Local energies of the spin-½ XXZ J₁–J₃ chain with a field along z

Each site n ∈ ℤ has a spin Sₙ of length ½ (ħ = 1), and

H = Σₙ [SˣₙSˣₙ₊₁ + SʸₙSʸₙ₊₁ + 2 (SᶻₙSᶻₙ₊₁ + SᶻₙSᶻₙ₊₃) + SˣₙSˣₙ₊₃ + SʸₙSʸₙ₊₃ − 1.5 Sᶻₙ].

Bound the ground-state energy per site, e, by Barta's inequality with Jastrow functions.

Bounds are rounded outwards (lower ones down, upper ones and ⟨H⟩ up), but a fraction's decimal after ≈ is rounded to the nearest. Gaps come from the printed bounds.

Turning S₁, S₃, … by π about z leaves no positive off-diagonal element. The ground state is then nonnegative, so for any ψ > 0, e is an average of the local energy Hψ/ψ per site over configurations, and at least its minimum.

For ψ = 1 the local energy is 0.25 on the repeated pattern ↑, 1.75 on ↓, −2 on ↑↓, −0.25 on ↑↑↓, −0.875 on ↑↑↑↓ and −0.5 on ↑↑↓↓, and a search of all patterns finds nothing lower than −2.

For ψ = Πₙ u^(2 SᶻₙSᶻₙ₊₁), lowering Sᶻₙ and raising Sᶻₙ₊₁ multiplies ψ by u^(−2Sᶻₙ₋₁ + 2Sᶻₙ₊₂); lowering Sᶻₙ and raising Sᶻₙ₊₃, by u^(−2Sᶻₙ₋₁ − 2Sᶻₙ₊₁ + 2Sᶻₙ₊₂ + 2Sᶻₙ₊₄) (with the values before the move).

pattern | local energy | at u = 3/4
↑ | 0.25 | 0.2500
↓ | 1.75 | 1.7500
↑↓ | −1 − 0.5(u² + u⁴) | −1.4395
↑↑↓ | −0.25 | −0.2500
↑↑↑↓ | −0.625 − 0.25u² | −0.7656
↑↑↑↓↓↓ | −2/3 − (1/6)(u⁻⁴ + u⁻²) | −1.4897

Each piece of the local energy depends on at most six consecutive spins, so a configuration is a path through overlapping words, and the lowest is a cycle. The table shows a few, including the lowest from a search of them all, the pattern ↑↑↑↓↓↓, so e ≥ −362/243 ≈ −1.4897.

For ψ = Πₙ u^(2 SᶻₙSᶻₙ₊₁) v^(2 SᶻₙSᶻₙ₊₂), lowering Sᶻₙ and raising Sᶻₙ₊₁ multiplies ψ by u^(−2Sᶻₙ₋₁ + 2Sᶻₙ₊₂) v^(−2Sᶻₙ₋₂ + 2Sᶻₙ₋₁ − 2Sᶻₙ₊₂ + 2Sᶻₙ₊₃); lowering Sᶻₙ and raising Sᶻₙ₊₃, by u^(−2Sᶻₙ₋₁ − 2Sᶻₙ₊₁ + 2Sᶻₙ₊₂ + 2Sᶻₙ₊₄) v^(−2Sᶻₙ₋₂ + 2Sᶻₙ₊₁ − 2Sᶻₙ₊₂ + 2Sᶻₙ₊₅).

pattern | local energy | at u = 6/7, v = 9/8
↑ | 0.25 | 0.2500
↓ | 1.75 | 1.7500
↑↓ | −1 − 0.5(u²v⁻⁴ + u⁴v⁻⁴) | −1.39782
↑↑↓ | 1/12 − (1/3)v² | −0.3385
↑↑↑↓↓ | −0.35 − 0.2(u⁻²v² + u⁻²v⁴ + v²) | −1.3837
↑↑↑↓↓↓ | −2/3 − (1/6)(u⁻⁴v⁴ + u⁻²) | −1.3881

With words of eight spins, the search finds no cycle below the pattern ↑↓, so e ≥ −1.3979.

For ψ = Πₙ u^(2 SᶻₙSᶻₙ₊₁) v^(2 SᶻₙSᶻₙ₊₂) w^(2 SᶻₙSᶻₙ₊₃), lowering Sᶻₙ and raising Sᶻₙ₊₁ multiplies ψ by u^(−2Sᶻₙ₋₁ + 2Sᶻₙ₊₂) v^(−2Sᶻₙ₋₂ + 2Sᶻₙ₋₁ − 2Sᶻₙ₊₂ + 2Sᶻₙ₊₃) w^(−2Sᶻₙ₋₃ + 2Sᶻₙ₋₂ − 2Sᶻₙ₊₃ + 2Sᶻₙ₊₄); lowering Sᶻₙ and raising Sᶻₙ₊₃, by u^(−2Sᶻₙ₋₁ − 2Sᶻₙ₊₁ + 2Sᶻₙ₊₂ + 2Sᶻₙ₊₄) v^(−2Sᶻₙ₋₂ + 2Sᶻₙ₊₁ − 2Sᶻₙ₊₂ + 2Sᶻₙ₊₅) w^(−2Sᶻₙ₋₃ + 2Sᶻₙ₊₆).

pattern | local energy | at u = 17/24, v = 24/23, w = 3/4
↑ | 0.25 | 0.2500
↓ | 1.75 | 1.7500
↑↓ | −1 − 0.5(u²v⁻⁴w⁴ + u⁴v⁻⁴w²) | −1.1267
↑↑↓ | 1/12 − (1/3)v²w⁻⁴ | −1.0638
↑↑↓↓ | −0.25(u⁻²v⁴ + v⁴w⁻²) | −1.1177
↑↑↓↑↑↓↓ | 1/28 − (1/7)u⁻²v⁴w⁻² − (2/7)v²w⁻² | −1.1175
↑↑↑↑↑↓↓↓ | −0.3125 − 0.125(u⁻⁴v² + u⁻²v⁻²w² + u⁻²w²) | −1.1220

With words of ten spins, the search finds no cycle below the pattern ↑↓, so e ≥ −1.1267.

A matrix-product state of bond dimension 32 gives e ≤ −1.085. Each row below optimizes one factor for every product of z components of its type, but for the conserved total, whose factor affects only ⟨H⟩ and is tuned for that. The factors printed above were simplified, so a row of the same type can do better. A gap is the distance to −1.085 as a fraction of |e| ≈ 1.085.

products | factors | e ≥ | gap | some lowest patterns | ⟨H⟩ in ψ | time without ⟨H⟩
pairs, distance ≤ 1 | 1 | −1.456 | 34% | ↑↓, ↑↑↑↓↓↓ | −0.726 | 0.01 s
pairs, distance ≤ 2 | 2 | −1.394 | 28% | ↑↓, ↑↑↑↓↓, ↑↑↑↓↓↓ | −0.693 | 0.01 s
pairs, distance ≤ 3 | 3 | −1.126 | 3.8% | ↑↓, ↑↑↓↑↑↓↓, ↑↑↑↑↑↓↓↓ | −0.915 | 0.04 s
pairs, distance ≤ 4 | 4 | −1.120 | 3.2% | ↑↓, ↑↑↓, ↑↑↑↑↑↓↓↓ | −0.910 | 0.04 s
pairs, distance ≤ 5 | 5 | −1.108 | 2.1% | ↑↓, ↑↑↓, ↑↑↓↑↑↓↑↓ | −0.934 | 0.2 s
pairs, distance ≤ 6 | 6 | −1.105 | 1.8% | ↑↓, ↑↑↑↓↓↑↑↓, ↑↑↓↑↑↓↑↓ | not computed | 1 s
degree ≤ 4, distance ≤ 4 | 14 | −1.113 | 2.6% | ↑↓, ↑↑↓, ↑↑↓↑↓↓ | −0.923 | 0.2 s
degree ≤ 4, distance ≤ 5 | 25 | −1.103 | 1.7% | ↑↓, ↑↑↑↓↓, ↑↑↓↑↑↓↓↓ | −0.942 | 2 s

So local energies and that state give −1.103 ≤ e ≤ −1.085. The lower bound comes from the optimized factors of the row “degree ≤ 4, distance ≤ 5”, by a separate certificate that is not printed. For comparison, locally translation-invariant density matrices on seven spins give e ≥ −1.105 (0.2 s).